The one-dimensional soft-Coulomb model of [He–He–H]³⁺

Two electrons on a continuous line repel by w(r) = 1/√(r² + 2.25), in atomic units. Fixed nuclei of charges 2, 2 and 1 at x = −4, 0 and 4 attract each with v(x) = −2/√((x + 4)² + 2.25) − 2/√(x² + 2.25) − 1/√((x − 4)² + 2.25). E is the lowest singlet, and E′ the second singlet. Nuclear repulsion is not included.

Bounds, including those on v, orbital energies and Onsager's cost, are rounded outwards (lower ones down, upper ones up). Gaps and the percentage recovered come from the printed numbers.

Cutting the line at ±12 with Neumann conditions can only lower E, and v ≥ −0.474 outside. With one or two electrons out there, their repulsion dropped and the rest bounded as below, the energy is at least −1.816 − 0.474 = −2.290 or −2 × 0.474 = −0.948. So a lower bound for |x| < 12 holds on the whole line, up to −2.290.

At the nuclei, v(−4) = −4/3 − 2/√18.25 − 1/√66.25 = −1.924, v(0) = −2/√18.25 − 4/3 − 1/√18.25 = −2.036 and v(4) = −2/√66.25 − 2/√18.25 − 2/3 = −1.381. Inside the cuts, orbitals 1 to 4 have energies of at least −1.816, −1.632, −1.345, −1.152. Dropping w gives E ≥ −2 × 1.816 = −3.632.

Onsager: w is positive definite, so the two electrons with countercharges 0.8, 1 and 0.1 at −4, 0 and 4 have energy ≥ 0, self-terms included. In place of their repulsion, v becomes −1.2/√((x + 4)² + 2.25) − 1/√(x² + 2.25) − 0.9/√((x − 4)² + 2.25), at a cost of ½(2 + 0.8² + 1² + 0.1²)w(0) + 0.9w(4) + 0.08w(8) ≤ 1.438. The new levels inside the cuts give E ≥ −2 × 1.039 − 1.438 = −3.516, recovering 29% of w's effect (about 0.400).

A preliminary trial state gives E ≤ −3.23. Bazley's inequality w ≥ P[P(w + c)⁻¹P]⁻¹P − c holds for any projection P and shift c > 0. If P keeps the orbital products with energy under the cutoff −3.23 + c, all others stay at or above −3.23, and a finite matrix gives the bound. For the orbitals (1,1) alone, ⟨w⟩ ≈ 0.462 would become 1/1.600 − 0.2 ≈ 0.425 at c = 0.2. The cutoff −3.03 keeps (1,1), (1,2), (1,3) and (2,2), where 1/(w + 0.2) ≈ [[1.600, −0.125, 0.230, −0.277], [−0.125, 1.571, −0.070, 0.175], [0.230, −0.070, 1.916, −0.298], [−0.277, 0.175, −0.298, 1.836]]. From unrounded entries and orbital energies, H becomes [[−3.180, 0.040, −0.064, 0.084], [0.040, −3.001, 0.011, −0.054], [−0.064, 0.011, −2.818, 0.077], [0.084, −0.054, 0.077, −2.888]], which gives −3.233. The final trial state's main configurations in the first eight orbitals have these uncertified weights.
orbitals | energy | in that matrix's lowest state | in the final trial state
(1,1) | −2 × 1.816 = −3.632 | 0.8140 | 0.8063
(2,2) | −2 × 1.632 = −3.264 | 0.0910 | 0.0936
(1,2) | −1.816 − 1.632 = −3.448 | 0.0546 | 0.0558
(1,3) | −1.816 − 1.345 = −3.161 | 0.0404 | 0.0418
(1,4) | −1.816 − 1.152 = −2.968 | left out | 0.0012
(2,3) | −1.632 − 1.345 = −2.977 | left out | 0.0007
(3,3) | −2 × 1.345 = −2.690 | left out | 0.0003
all others | – | under 0.0005 | 0.0003

Rayleigh–Ritz with walls at ±12 gives upper bounds, and gaps are relative to w's effect, 0.400.
c | cutoff | Neumann states | lower | upper | gap | time
0.2 | −3.03 | 4 | −3.2329 | −3.2302 | 0.68% | 60 ms
0.7 | −2.53 | 11 | −3.23225 | −3.23195 | 0.075% | 50 ms
1.5 | −1.73 | 34 | −3.232173 | −3.232126 | 0.012% | 60 ms
3 | −0.23 | 107 | −3.2321611 | −3.2321552 | 0.0015% | 70 ms
At the fixed cutoff −1.73, c = 0.075 gives −3.232333, c = 0.75 gives −3.232205, c = 1.5 gives −3.232173 and c = 1.65 gives only the omitted states' −1.73 − 1.65 = −3.38. Altogether −3.2321611 ≤ E ≤ −3.2321552.

The same method encloses the other state.
state | bound without w (inside the cuts) | main orbitals and weight | lower | upper | minus E
second singlet | −3.448 | (1,2), 79% | −3.0054195 | −3.0054184 | [0.2267357, 0.2267427]

Moving the three nuclei gives:
spacings | nuclear repulsion | that plus E | E′ − E
3, 3 | 6w(3) + 2w(6) = 2.1122 | [−1.50311, −1.50310] | [0.30182, 0.30184]
3.5, 3.5 | 6w(3.5) + 2w(7) = 1.8550 | [−1.55092, −1.55091] | [0.25886, 0.25888]
4, 4 | 6w(4) + 2w(8) = 1.65021181 | [−1.5819493, −1.5819433] | [0.2267357, 0.2267427]
4.5, 4.5 | 6w(4.5) + 2w(9) = 1.4841 | [−1.60824, −1.60823] | [0.20887, 0.20889]
5.5, 5.5 | 6w(5.5) + 2w(11) = 1.2326 | [−1.66275, −1.66273] | [0.21953, 0.21956]
The total falls at each step outwards.